Freezing one spin at a time: a lower bound for a Möbius ladder with 6 rungs in the Hubbard model

The 12 sites have one orbital each, and the 18 bonds are 1–2–…–12, 1–7, 1–12, 2–8, 3–9, 4–10, 5–11 and 6–12. The Hamiltonian is H = −t Σ hᵢⱼ + U Σ nᵢ↑nᵢ↓, where hᵢⱼ = Σσ (c†ᵢσ cⱼσ + h.c.) hops along a bond. Here t = −1 and U = 1, so energies are in units of |t|.

We bound E₀, the lowest energy of this finite lattice model with 10 electrons, from below using only 12×12 matrices.

Bounds are rounded outwards (lower ones down, upper ones up), unless marked “about”. Gaps and percentages come from the printed numbers.

The one-electron levels are −2.732 (twice), −1 (three times), 0 (twice), 0.732 (twice), 2 (twice) and 3, so 10 free electrons close a shell below a gap of 1.000. Minimizing the one-body part and the interaction separately gives about −16.93. From above, the best determinant found gives −14.8448 and a Lanczos vector of spin 0 over 627,264 determinants gives E₀ ≤ −15.0073, a correlation energy of 0.1625.

Every multiplet has a state with five electrons of each spin. Write H = H↑ + H↓, where H↑ has the up spins' one-body terms and half of the interaction. The down electrons don't move in H↑ (a Falicov–Kimball model), so its minimum is found by freezing them on five sites, raising those by 0.5, and filling the lowest five levels. H↓ has the same minimum. There are 792 patterns, in 38 symmetry classes, and all were bounded in interval arithmetic in <0.01 s. These are the lowest eight and the highest two. A bond is cut if just one of its ends holds a frozen electron.

frozen on | equivalent patterns | bonds cut | moving electrons there | energy ≥
{1, 3, 5, 8, 10} | 12 | 15 | 1.63 | −7.5399
{1, 3, 4, 6, 8} | 24 | 13 | 1.64 | −7.5363
{1, 2, 4, 6, 9} | 24 | 13 | 1.66 | −7.5271
{1, 2, 4, 7, 9} | 24 | 11 | 1.68 | −7.5255
{1, 2, 3, 4, 6} | 24 | 9 | 1.68 | −7.5250
{1, 2, 3, 4, 8} | 24 | 7 | 1.69 | −7.5214
{1, 2, 3, 6, 8} | 24 | 9 | 1.70 | −7.5213
{1, 2, 4, 6, 7} | 12 | 9 | 1.70 | −7.5204
{1, 2, 5, 6, 9} | 24 | 11 | 1.82 | −7.4864
{1, 3, 5, 7, 9} | 12 | 11 | 1.82 | −7.4864

With {1, 3, 5, 8, 10} frozen, the filled levels are −2.580, −2.494, −0.869, −0.857 and −0.741, and the next is 0.173. No pattern cuts more than its 15 bonds. Before rounding, the filled levels add up to the table's first energy, so E₀ ≥ 2×(−7.5399) = −15.0798. That closes 96% of the distance from −16.93 to the upper bound and leaves 45% of the correlation energy. A term Σ wᵢ(nᵢ↑ − nᵢ↓) can be moved from one half to the other, but all sites are equivalent and the bound is concave in w, so that gains nothing. For other U and electron numbers N the same steps give:

U | N | a lowest pattern at w = 0 | bonds cut | E₀ ≥ | E₀ ≤ (determinant)
−4 | 10 | {1, 3, 5, 8, 10} | 15 | −29.273 | −26.713
0.5 | 10 | {1, 3, 5, 8, 10} | 15 | −15.948 | −15.886
2 | 10 | {1, 3, 5, 8, 10} | 15 | −13.636 | −12.761
4 | 10 | {1, 3, 5, 8, 10} | 15 | −11.597 | −9.245
8 | 10 | {1, 2, 5, 6, 8} | 9 | −9.653 | −6.249
16 | 10 | {1, 2, 3, 4, 7} | 7 | −8.464 | −5.325
1 | 4 | {1, 2} | 4 | −10.642 | −10.594
1 | 6 | {1, 2, 5} | 7 | −12.492 | −12.270
1 | 8 | {1, 2, 5, 9} | 10 | −14.138 | −13.691
1 | 12 | {1, 2, 4, 5, 7, 10} | 10 | −14.392 | −14.011
1 | 14 | {1, 2, 4, 6, 7, 9, 11} | 15 | −13.113 | −12.844
1 | 16 | {1, 2, 3, 4, 7, 8, 9, 10} | 4 | −10.488 | −10.214